Weighted cluster bounds for the spinless model with two repulsions on the rectangular lattice at n = 1/2

Spinless fermions move on an infinite two-dimensional lattice. The bond vectors, in the lattice basis, are of three types:
  α (chains): (1,0), with t = 1, V = 3
  β (between chains): (0,1), with t = 0.5, V = 1.5
  γ (farther pairs): (1,1), (1,−1), with t = 0, V = 0.75
Each site has eight bonds.

  H = Σ_bonds [−t T_ij + V q_i q_j],

with T_ij = c†_i c_j + h.c. and q_i = n_i − ½. There are n = 1/2 fermions per site, and e is the ground-state energy per site. How well do clusters of 2 to 14 sites bound e from below?

Bounds are rounded outwards (lower ones down, upper ones up), and a tiny safety margin can shift even round values. Unless stated otherwise, gaps and percentages come from the printed numbers.

Single bonds. First write H as a sum of two-site operators h.
  α, 1 per cell: h = −T_12 + 3 q_1 q_2. With N = 0 to 2 fermions the lowest levels are 0.75, −1.75 and 0.75.
  β, 1 per cell: h = −0.5 T_12 + 1.5 q_1 q_2. The levels are 0.375, −0.875 and 0.375.
  γ, 2 per cell: h = 0.75 q_1 q_2. The levels are 0.1875, −0.1875 and 0.1875.
The minima add, so e ≥ −1.75 − 0.875 + 2 × (−0.1875) = −3.0000.

Upper bounds come from trial states. Uncorrelated sites, filled at random, have energy 0. A Hartree–Fock state in a doubled cell (densities that differ by up to 0.71 on equivalent sites) gives e ≤ −1.0600. Separate strips holding 13/16 of the bonds, in matrix-product states of bond dimension 120, give e ≤ −1.0671. A gap is the distance from a lower bound to −1.0671, relative to the energy 1.0671 gained over the uncorrelated sites.

Anderson's clusters. Averaging a ground state over the lattice's symmetries keeps its energy and gives equivalent terms equal means. So if a cluster operator h has the same total coefficient, for each type of term, as one cell of H, then e = ⟨h⟩, which is at least the lowest level λ of h over all sectors of particle number. Particle–hole symmetry makes a chemical potential unnecessary. A cluster's means refer to the lowest state of h, or to a mixture if there are several. The table gives the lower bound on e when each total is shared equally, and when the shares are optimized. Sites are named by position, so 10 is the site at (1,0).
row | sites | shape | bonds | largest sector | equal weights | optimized | gap | seconds
(a) | 00 01 10 | triangle | 1α 1β 1γ | 3 | −1.8210 | −1.8210 | 71% | <0.1
(b) | 00 01 10 11 | complete graph | 2α 2β 2γ | 6 | −1.7501 | −1.7501 | 64% | <0.1
(c) | 00 01 10 11 20 | five triangles | 3α 2β 3γ | 10 | −1.4028 | −1.2765 | 20% | <0.1
(d) | 00 01 10 11 20 21 | eight triangles | 4α 3β 4γ | 20 | −1.3739 | −1.2614 | 18% | <0.1
(e) | 00 01 10 11 20 21 30 | nine triangles | 5α 3β 5γ | 35 | −1.2949 | −1.2218 | 14% | 0.2
(f) | 00 01 02 10 11 12 21 | ten triangles | 4α 4β 6γ | 35 | −1.4840 | −1.2299 | 15% | 0.2
(g) | 00 01 10 11 20 21 30 31 | twelve triangles | 6α 4β 6γ | 70 | −1.2723 | −1.1944 | 12% | 0.1
(h) | 00 01 02 10 11 12 20 21 | 13 triangles | 5α 5β 7γ | 70 | −1.4147 | −1.2251 | 15% | 0.3
(i) | 00 01 02 10 11 12 20 21 22 | 16 triangles | 6α 6β 8γ | 126 | −1.3073 | −1.2238 | 15% | 0.2
(j) | 00 01 10 11 20 21 30 31 40 41 | 16 triangles | 8α 5β 8γ | 252 | −1.2481 | −1.1642 | 9.1% | 0.3
(k) | 00 01 02 10 11 12 20 21 22 31 | 18 triangles | 7α 6β 10γ | 252 | −1.2610 | −1.1979 | 12% | 0.7
(l) | 00 01 02 10 11 12 20 21 22 30 31 32 | 24 triangles | 9α 8β 12γ | 924 | −1.2698 | −1.1849 | 11% | 0.8
(m) | 00 01 02 10 11 12 20 21 22 30 31 32 40 41 | 29 triangles | 11α 9β 15γ | 3432 | −1.2397 | −1.1398 | 6.8% | 24
(n) | 00 01 02 03 10 11 12 13 20 21 22 23 31 32 | 30 triangles | 10α 10β 16γ | 3432 | −1.2602 | −1.1860 | 11% | 7
With equal weights (f), (h), (i), (l) and (n) each lose to some smaller cluster. Optimized, (e) with 7 sites beats every equal-weight row. At equal size, optimized (e) beats (f), (g) beats (h), (j) beats (k) and (m) beats (n) despite having fewer bonds.

Number the sites as listed, from 1. Row (c) has bonds α 13 24 35, β 12 34, γ 14 23 45. Its optimized weights round to
  h = −0.62 T_13 − 0.06 T_24 − 0.32 T_35 − 0.14 T_12 − 0.36 T_34 + 0.96 q_1 q_3 + 0.27 q_2 q_4 + 1.77 q_3 q_5 + 0.14 q_1 q_2 + 1.36 q_3 q_4 + 0.2 q_1 q_4 + 0.81 q_2 q_3 + 0.49 q_4 q_5.
With 0, 1, 2, … fermions the lowest levels are about 1.50, −1.275, −1.283, −1.283, −1.275, 1.50. The proved minimum gives e ≥ −1.2827. A separate certificate, not shown, has less rounded coefficients, and its own minimum over all particle numbers gives −1.2765.

Row (d) has bonds α 13 24 35 46, β 12 34 56, γ 14 23 36 45. Its optimized weights round to
  h = −(T_13 + T_24 + T_35 + T_46)/4 − 0.18(T_12 + T_56)/2 − 0.32 T_34 + 3(q_1 q_3 + q_2 q_4 + q_3 q_5 + q_4 q_6)/4 − 0.04(q_1 q_2 + q_5 q_6)/2 + 1.54 q_3 q_4 + 1.5(q_1 q_4 + q_2 q_3 + q_3 q_6 + q_4 q_5)/4.
The levels are about 1.50, −0.79, −1.262, −1.261, −1.262, −0.79, 1.50. The proved minimum gives e ≥ −1.2622. A separate certificate with less rounded coefficients gives −1.2614.

Row (g) has bonds α 13 24 35 46 57 68, β 12 34 56 78, γ 14 23 36 45 58 67. In its certificate, h is the sum over rows of the coefficient times the average of the operators.
operators | equal share | mean at equal shares (uncertified) | optimized coefficient, rounded
T_ij on α bonds, total −1:
  T_13, T_24, T_57, T_68 | 2/3 | 0.87 | −0.65
  T_35, T_46 | 1/3 | 0.30 | −0.35
T_ij on β bonds, total −0.5:
  T_12, T_78 | 1/2 | 0.03 | −0.17
  T_34, T_56 | 1/2 | 0.01 | −0.33
q_i q_j on α bonds, total 3:
  q_1 q_3, q_2 q_4, q_5 q_7, q_6 q_8 | 2/3 | −0.23 | 0.83
  q_3 q_5, q_4 q_6 | 1/3 | −0.11 | 2.17
q_i q_j on β bonds, total 1.5:
  q_1 q_2, q_7 q_8 | 1/2 | −0.03 | −0.04
  q_3 q_4, q_5 q_6 | 1/2 | −0.02 | 1.54
q_i q_j on γ bonds, total 1.5:
  q_1 q_4, q_2 q_3, q_5 q_8, q_6 q_7 | 2/3 | 0.02 | 0.26
  q_3 q_6, q_4 q_5 | 1/3 | 0.002 | 1.24
The levels are about 1.50, −0.23, −0.98, −1.174, −1.197, −1.174, −0.98, −0.23, 1.50. The proved minimum gives e ≥ −1.1970. A separate certificate with less rounded coefficients gives −1.1944. Equal weights let ⟨T_13⟩ exceed ⟨T_35⟩ by 0.57, and the optimum brings both to about 0.59.

Reweighting (g) gains 0.0779, or 38% of its gap at equal weights. By the unrounded bounds of separate runs, reweighting only q_i q_j gives 91% of that gain and only T_ij gives 63%.

The gap 0.1273 of (g) splits among the terms of H by the difference of their uncertified means:
term | coefficient per site | mean in the bound | in the best trial state | part of the gap
T_ij on α bonds | −1 | 0.590 | 0.498 | 0.092
T_ij on β bonds | −0.5 | 0.109 | 0.082 | 0.014
q_i q_j on α bonds | 3 | −0.177 | −0.174 | 0.009
q_i q_j on β bonds | 1.5 | −0.033 | −0.074 | −0.062
q_i q_j on γ bonds | 1.5 | 0.020 | 0.069 | 0.074

Result: −1.1398 ≤ e ≤ −1.0671, a gap of 6.8%. The lower bound comes from row (m), by a separate certificate that is not shown.